Two qubits with YY coupling, and two modes with transverse and quadrature coupling

With Pauli matrices X, Y, Z and untruncated oscillators a and b, in units of a's quantum,
H = 0.5(Z₁ + Z₂) − 0.5Y₁Y₂ + a†a + 2b†b + 0.3(X₁ − X₂)(a + a†) + [0.5i(Y₁ + Y₂)b† + h.c.].
Bound the ground energy E from below, by sums of squares and by constraints on the ground state's moments.

Bounds are rounded outwards (lower ones down, upper ones up). Gaps and percentages come from the printed numbers.

H is real and commutes with Z₁Z₂(−1)^(a†a + b†b) and the relabelling (2 → 1, 1 → 2, a → −a). A Ritz state with up to 8 quanta gives E ≤ −1.51906313, which is S ≈ 0.401 below the uncoupled level at −1.118. Dropping the squares A†A with A = 0.3(X₁ − X₂) + a and 2A†A with A = 0.25i(Y₁ + Y₂) + b leaves −0.43 + 0.5(Z₁ + Z₂) + 0.18X₁X₂ − 0.75Y₁Y₂, so E ≥ −1.7957, a gap of 0.69 S.

Any other squares A†A may be dropped too, if what remains acts on the qubits alone. Letting A combine a, a†, b, b† and qubit operators of the same symmetry gives −1.5416, closing 92% of that gap. Further terms in A, the best pair first, with the runners-up in brackets:
Z₁Z₂a and Z₁Z₂a†: −1.5319, 95% closed (in their place, the pair with Z₁Z₂b would reach about −1.5342 and that with X₁X₂a −1.5364).
Z₁Z₂b and Z₁Z₂b†: −1.5241, 98% closed (in their place, the pair with (Z₁a − Z₂a) would reach about −1.5263 and that with X₁X₂b −1.5267).
(Z₁b − Z₂b) and (Z₁b† − Z₂b†): −1.5209, 99% closed (in their place, the pair with (Z₁a − Z₂a) would reach about −1.5209 and that with X₁X₂b −1.5235).

Pruned and rounded, such a certificate is H = R + Σ Qᵢⱼvᵢ†vⱼ, with Q positive semidefinite and given by its lower triangle:
v = (X₁ − X₂, X₁Z₂ − Z₁X₂, i(Y₁Z₂ − Z₁Y₂), a, a†, Z₁Z₂a, Z₁Z₂a†),
Q = [0.068; −0.059, 0.083; 0.096, −0.108, 0.168; 0.071, 0.033, 0, 0.472; 0.023, −0.033, 0.043, −0.017, 0.014; 0.073, −0.042, 0.152, −0.017, 0.017, 0.492; 0.03, −0.042, 0.054, −0.017, 0.017, 0.017, 0.022].
v = (X₁ + X₂, i(Y₁ + Y₂), X₁Z₂ + Z₁X₂, b, b†, Z₁Z₂b, Z₁Z₂b†),
Q = [0.027; −0.037, 0.104; −0.016, 0.034, 0.06; −0.023, 0.252, 0.039, 0.996; 0.023, −0.032, −0.014, −0.016, 0.021; 0.018, 0, 0.206, −0.015, 0.015, 0.97; 0.018, −0.025, −0.01, −0.015, 0.015, 0.016, 0.013].
Expanding reproduces H's terms with oscillators, for example:
X₁a: 0.071 + 0.023 + 0.152 + 0.054 = 0.3
iY₁b: −0.252 − 0.032 − 0.206 − 0.01 = −0.5
a†a: 0.472 + 0.014 + 0.492 + 0.022 = 1
b†b: 0.996 + 0.021 + 0.97 + 0.013 = 2
iY₁a: 0.042 − 0.042 = 0
X₁b: −0.023 + 0.023 = 0
X₁Z₂a: 0.033 − 0.033 = 0
iY₁Z₂a: −0.073 + 0.03 + 0.043 = 0
X₁Z₂b: −0.025 + 0.039 − 0.014 = 0
iY₁Z₂b: −0.018 + 0.018 = 0
What remains is R = −1.09 + 0.36(Z₁ + Z₂) + 0.282X₁X₂ − 0.278Y₁Y₂ + 0.456Z₁Z₂, whose lowest eigenvalue gives E ≥ −1.55. This short version closes 89% of the first gap.

Allowing every A that is linear in the oscillators is the same as minimizing ⟨H⟩ over moments of degree 2 with all ⟨A†A⟩ ≥ 0, and gives −1.519077. An eigenstate also has ⟨[H, O]⟩ = 0.
A ground state has ⟨O†[H, O]⟩ ≥ 0 as well, since O cannot lower its energy. The cases that limit the fourth moments are
O = a²: ⟨0.6(X₁a†²a − X₂a†²a) + 2a†²a²⟩ ≤ 0.
O = ab: ⟨0.5i(Y₁a†b†a + Y₂a†b†a) + 0.3(X₁a†b†b − X₂a†b†b) + 3a†b†ab⟩ ≤ 0.
O = b²: ⟨i(Y₁b†²b + Y₂b†²b) + 4b†²b²⟩ ≤ 0.

In the table O runs over the products whose commutator fits the degree, and ⟨Oᵢ†[H, Oⱼ]⟩ is a positive matrix.
constraints | moments | lower bound | gap/S | time
degree 2: squares | 38 | −1.519077 | 3.5e-5 | 10 ms
and [H, O] | 38 | −1.519075 | 3.0e-5 | 10 ms
and O†[H, O] | 38 | −1.519075 | 3.0e-5 | 20 ms
degree 4: squares alone | 157 | −1.519077 | 3.5e-5 | 60 ms
and O†[H, O] for O = a², ab, b² | 157 | −1.51906358 | 1.1e-6 | 60 ms
and [H, O] | 157 | −1.51906339 | 6.5e-7 | 70 ms
and O†[H, O] | 157 | −1.51906314* | 2.5e-8 | 0.2 s
*Proved, but the solver was too inaccurate to tell whether these constraints give more.
Squares of degree 4 alone gain nothing, as their quartic terms cannot cancel. The solver's residuals are bounded with the ground state's ‖aᵏψ‖ ≤ 0.6ᵏ and ‖bᵏψ‖ ≤ 0.5ᵏ, which follow from taking those powers for O. Maximizing ⟨H⟩ under the last row's constraints gives E ≤ −1.5190631 with no trial state.

With ⟨H⟩ held below the Ritz bound, the sixth row encloses these moments of the equal mixture of ground states:
moment | first row's optimum (uncertified) | proved
⟨Z₁⟩ | −0.678 | [−0.6785, −0.6784]
⟨Y₁Y₂⟩ | 0.598 | [0.5984, 0.5986]
⟨X₁a⟩ | −0.171 | [−0.1705, −0.1704]
⟨iY₁b⟩ | 0.320 | [0.3197, 0.3198]
⟨a²⟩ | 0.102 | [0.1022, 0.1023]
⟨a†a⟩ | 0.044 | [0.0440, 0.0441]
⟨b†b⟩ | 0.129 | [0.1293, 0.1294]